An exciton in a square quantum well in a magnetic field

An electron and a hole with m_h/m_e = 1.5 lie between hard walls at z = 0 and 0.25. With p their relative momentum in the plane and r their distance, H = ½(p + A)² − 0.3∂²/∂z_e² − 0.2∂²/∂z_h² − 1/r, and A = (−y, x), in effective atomic units. In the continuum, enclose E, the lowest level with L_z = 0 that is even about the midplane, measured from 8π² + 1.

Bounds are rounded outwards (lower ones down, upper ones up), with the costs Δ rounded down, and θ and the lowest K up. Percentages come from the printed bounds, and the one after “at most” is rounded up.

With ρ the distance in the plane, 1/r ≤ 1/ρ, and dropping the diamagnetic term gives the two-dimensional level n = 1/2, E ≥ −2 − 1, the last term being B(L_z − 1)/2.

Subband n is sin(nπz/0.25). The next six pairs of electron and hole subbands of even parity, (2, 2), (1, 3), (3, 1), (2, 4), (3, 3) and (1, 5), cost 3, 16/5, 24/5, 39/5, 8 and 48/5 times 8π² more than the lowest, or at least Δ = 236, 252, 378, 615, 631 and 757. Hydrogen's ground state and the diamagnetic inequality give ⟨1/r⟩ ≤ √(2⟨K⟩) for the whole kinetic energy K. The ratio of that bound to K's excess over the threshold falls as K grows. So in the higher subbands it is greatest at their lowest K, about 317, where it's √634/236 ≤ θ = 0.11. So 0.89Δ is left after the attraction. Let V(ρ) be the elements of 1/r from the lowest subband, with V₁ the diagonal one. Keeping that subband alone, the planar well of depth V₁ bounds E from above. Completing a square with each higher subband's remaining cost gives the deeper well W = V₁ + ΣV²/(0.89Δ), which bounds it from below. The table shows three of the V. Its W sums five, unrounded, and charges the rest of the variance to the sixth Δ.
ρ | 1/ρ | V₁ | V to (2, 2) | V to (1, 3) | V to (3, 1) | variance of 1/r | W | 0.94/ρ + 0.1 + 0.5ρ²
0.01 | 100 | 32.1 | 13 | −6.7 | −6.7 | 650 | 33.8 | 94.1
0.02 | 50.0 | 24.1 | 7.9 | −4.2 | −4.2 | 180 | 24.7 | 47.1
0.03 | 33.3 | 19.7 | 5.4 | −2.9 | −2.9 | 69 | 19.9 | 31.4
0.05 | 20.0 | 14.5 | 2.9 | −1.6 | −1.6 | 17 | 14.6 | 18.9
0.09 | 11.1 | 9.51 | 1.1 | −0.63 | −0.63 | 2.2 | 9.52 | 10.5
0.1 | 10.0 | 8.75 | 0.92 | −0.52 | −0.52 | 1.5 | 8.75 | 9.51
0.3 | 3.33 | 3.26 | 0.065 | −0.038 | −0.038 | 0.0073 | 3.26 | 3.28
0.4 | 2.50 | 2.47 | 0.029 | −0.017 | −0.017 | 0.0015 | 2.47 | 2.53
0.8 | 1.25 | 1.25 | 0.0039 | −0.0023 | −0.0023 | 2.6e-5 | 1.25 | 1.60
1 | 1.00 | 0.998 | 0.0020 | −0.0012 | −0.0012 | 6.9e-6 | 0.998 | 1.54
The last column is proved to exceed W, so E ≥ −1 − 0.1 − 0.94²/(2·0.5²) ≥ −2.87. The mean squared separation along z is 0.0625·(1/6 − 1/π²) ≈ 0.00408, so far out V₁ ≈ 1/ρ − 0.00204/ρ³.

Fine staircases put V₁'s level between −2.32344 and −2.31987, so E ≤ −2.31987. All the V² add up to the variance of 1/r in the lowest subband, so W's sum can stop after a few terms, with the remainder charged to the next Δ:
terms | next Δ | lower | gap/binding | seconds
0 | 236 | −2.33423 | 0.62% | 0.6
1 | 252 | −2.33373 | 0.60% | 0.6
2 | 378 | −2.33156 | 0.50% | 0.5
3 | 615 | −2.33010 | 0.44% | 0.5
5 | 757 | −2.32977 | 0.43% | 0.5
So one subband misses at most 0.43% of the binding energy, which is taken at the upper bound. The staircases' own error is 36% of the last gap.

The one-subband state has ⟨ρ⟩ ≈ 0.523 and ⟨V₁⟩ ≈ 3.07, and ⟨V²⟩/Δ is 0.62/236 ≈ 0.0026 for (2, 2), 0.18/252 ≈ 7.1e-4 for (1, 3), 0.18/378 ≈ 4.8e-4 for (3, 1), 0.061/615 ≈ 9.9e-5 for (2, 4) and 0.25/631 ≈ 4.0e-4 for (3, 3) (uncertified).

Scaling the width, with each E measured from its own subband:
width | θ | lower | upper | gap/binding
0.075 | 0.032 | −2.62795 | −2.62537 | 0.098%
0.15 | 0.064 | −2.47992 | −2.47469 | 0.21%
0.2 | 0.086 | −2.39966 | −2.39227 | 0.31%
0.25 | 0.11 | −2.32977 | −2.31987 | 0.43%
0.3 | 0.13 | −2.2680 | −2.2552 | 0.57%